Two-sided Dirac bounds for an inner electron in a screened Rf atom

In the continuum in three dimensions (ħ = c = 1, unit mass), the radial Dirac equations are G′ + κG/r = (1 + E − V)F and F′ − κF/r = (1 − E + V)G, with V = −0.759/(r(1 + 0.023r)²). This is a rounded one-electron model for Z = 104, with mc² taken as 511 keV. The less singular solution is taken at r = 0. Bound the lowest level above −1 for κ = −3 (3d5/2), κ = 2 (3d3/2) and κ = −4 (4f7/2). Errors are relative to the binding energy 1 − E.

Bounds are rounded outwards (lower ones down, upper ones up). Errors come from the printed numbers.

Eliminating F shows that Q = ∫[(G′ + κG/r)²/(1 + E − V) + (1 − E + V)G²] dr vanishes on an eigenfunction. Its denominator is positive for E > −1, as V ≤ 0. Completing the square with any guess y(r) for −F/G gives Q ≥ ∫(1 + y²)(L − E)G² dr, where L = V + (1 − y² + y′ − 2κy/r)/(1 + y²). So E ≥ inf L. Since Q falls as E rises, any G with Q < 0 at a trial energy under 1 puts a level below it (Talman's minimax). Averages are taken in G². From a simple start, and with coefficients from convex optimization, each step adds the term that does best and can be rounded and proved in interval arithmetic, with near ties going to the shorter formula. A few of the others, picked by rank, are compared with it, using unrounded and uncertified optima. The tables give L at a few radii, the lower bound's error, and the time to round and prove it. Errors are measured from the middle of a validated node count's interval.

Take κ = −3 (3d5/2). As V ≥ −0.759/r, E ≥ √(1 − (0.759/3)²) ≥ 0.9674 (251%).
1. With y = 0.13, L = V + (0.9831 + 0.78/r)/1.0169 ≥ 0.9667, tightest at r = ∞.
2. Adding r/(50 + r) removes 99.7% of the error. That gain would be 99.5% as large with e^(−0.02r) and 66% with r/√(0.25 + r²). With y = 0.1286 − 0.081r/(50 + r), y′ + 6y/r = 0.7716/r − 0.162(175 + 3r)/(50 + r)² and L ≥ 0.990647, tightest at r ≈ 16.
3. Adding e^(−0.02r) removes 99% of the error. That gain would be 99.6% as large with r e^(−0.05r) and 80% with 1/(0.5 + r). With y = 0.1738 − 0.13208r/(50 + r) − 0.0452075e^(−0.02r), y′ + 6y/r = 1.0428/r − 0.26416(175 + 3r)/(50 + r)² + 0.00090415(r − 300)e^(−0.02r)/r and L ≥ 0.99071686, tightest at r ≈ 11 and 25.
A node count gives 0.990717502 < E < 0.990717503.
step | L(5) | L(9.6) | L(15) | L(23) | L(40) | error | time
1 | 0.9981 | 0.9936 | 0.9899 | 0.9860 | 0.9808 | 259% | 20 ms
2 | 0.990984 | 0.990741 | 0.990649 | 0.990713 | 0.991125 | 0.76% | 0.1 s
3 | 0.99072168 | 0.99071698 | 0.99071720 | 0.99071696 | 0.9907301 | 0.0069% | 0.3 s
G = r³ e^(−0.22r) has ⟨V⟩ ≈ −0.03312349 and ⟨0.22²/(1.990794 − V)⟩ ≈ 0.02391679, whose sum is below −0.009206, so E ≤ 0.990794 (0.82%). G = r^2.65 e^(−0.196r) has ⟨V⟩ ≈ −0.033640035 and ⟨(0.35/r + 0.196)²/(1.9907271 − V)⟩ ≈ 0.024367036, whose sum is below −0.0092729, so E ≤ 0.9907271 (0.10%). The Schrödinger equation gives about 0.991019, rest mass included, which these bounds exclude even without the node count.

Take κ = 2 (3d3/2).
1. With y = −0.01 − 0.76e^(−0.2r), y′ − 4y/r = 0.04/r + 0.152(20 + r)e^(−0.2r)/r and L ≥ 0.9877, tightest at r ≈ 16.
2. Adding r/(0.5 + r) removes 78% of the error. That gain would be 98% as large with r/(0.25 + r²). With y = −3.37 − 0.21e^(−0.2r) + 3.4423r/(0.5 + r), y′ − 4y/r = 13.48/r + 0.042(20 + r)e^(−0.2r)/r − 6.8846(3 + 8r)/(1 + 2r)² and L ≥ 0.98951, tightest at r ≈ 6.8 and 16.
3. Adding 1/(50 + r) removes 98% of the error. That gain would be 98% as large with e^(−0.02r). With y = −5.065 + 0.0077e^(−0.2r) + 5.1187r/(0.5 + r) + 3.9191/(50 + r), y′ − 4y/r = 20.26/r − 0.00154(20 + r)e^(−0.2r)/r − 10.2374(3 + 8r)/(1 + 2r)² − 19.5955(40 + r)/(r(50 + r)²) and L ≥ 0.9900091, tightest at r ≈ 8.3 and 19.
A node count gives 0.99001745 < E < 0.99001746.
step | L(4) | L(8.9) | L(14) | L(22) | L(30) | error | time
1 | 0.99458 | 0.98986 | 0.98790 | 0.98942 | 0.99282 | 23% | 70 ms
2 | 0.99651 | 0.98972 | 0.98955 | 0.98984 | 0.99058 | 5.1% | 0.3 s
3 | 0.9900321 | 0.9900099 | 0.9900141 | 0.9900121 | 0.9900648 | 0.084% | 0.5 s
G = r³ e^(−0.23r) has ⟨V⟩ ≈ −0.0352988 and ⟨(5/r − 0.23)²/(1.99017 − V)⟩ ≈ 0.0254640, whose sum is below −0.00983, so E ≤ 0.99017 (1.5%). G = r^2.52 e^(−0.197r) has ⟨V⟩ ≈ −0.036443933 and ⟨(4.52/r − 0.197)²/(1.9900226 − V)⟩ ≈ 0.026466509, whose sum is below −0.0099774, so E ≤ 0.9900226 (0.052%).

Take κ = −4 (4f7/2). As V ≥ −0.759/r, E ≥ √(1 − (0.759/4)²) ≥ 0.9818 (2410%).
1. With y = 0.005 + 4.54/(50 + r), y′ + 8y/r = 0.04/r + 4.54(400 + 7r)/(r(50 + r)²) and L ≥ 0.999219, tightest at r ≈ 39.
2. Adding r/(20 + r) removes 94% of the error. That gain would be 99% as large with e^(−0.05r). With y = 0.036 + 3.1/(50 + r) − 0.02264r/(20 + r), y′ + 8y/r = 0.288/r + 3.1(400 + 7r)/(r(50 + r)²) − 0.09056(45 + 2r)/(20 + r)² and L ≥ 0.9992725, tightest at r ≈ 22 and 49.
3. Adding r/(40000 + r²) removes 93% of the error. That gain would be 98% as large with r e^(−0.02r). With y = 0.0103 + 4.2845/(50 + r) − 0.008325r/(20 + r) + 3.108r/(40000 + r²), y′ + 8y/r = 0.0824/r + 4.2845(400 + 7r)/(r(50 + r)²) − 0.0333(45 + 2r)/(20 + r)² + 3.108(360000 + 7r²)/(40000 + r²)² and L ≥ 0.99927575, tightest at r ≈ 16, 34 and 67.
A node count gives 0.999276002 < E < 0.999276003.
step | L(10) | L(25) | L(40) | L(61) | L(100) | error | time
1 | 0.999765 | 0.999286 | 0.999220 | 0.999280 | 0.999435 | 7.9% | 60 ms
2 | 0.9994066 | 0.9992734 | 0.9992734 | 0.9992743 | 0.9993001 | 0.48% | 0.2 s
3 | 0.99927913 | 0.99927586 | 0.99927580 | 0.99927579 | 0.99928012 | 0.035% | 0.4 s
G = r⁴ e^(−0.11r) has ⟨V⟩ ≈ −0.00665912 and ⟨0.11²/(1.999373 − V)⟩ ≈ 0.00603185, whose sum is below −0.000627, so E ≤ 0.999373 (13%). G = r^2.88 e^(−0.0809r) has ⟨V⟩ ≈ −0.00710063 and ⟨(1.12/r + 0.0809)²/(1.99929 − V)⟩ ≈ 0.00639006, whose sum is below −0.00071, so E ≤ 0.99929 (1.9%).

Without the node counts, the best bounds above put E(2) − E(−3) between −0.367 and −0.354 keV, which fixes the sign of this spin–orbit splitting, and E(−4) − E(2) between 4.728 and 4.743 keV.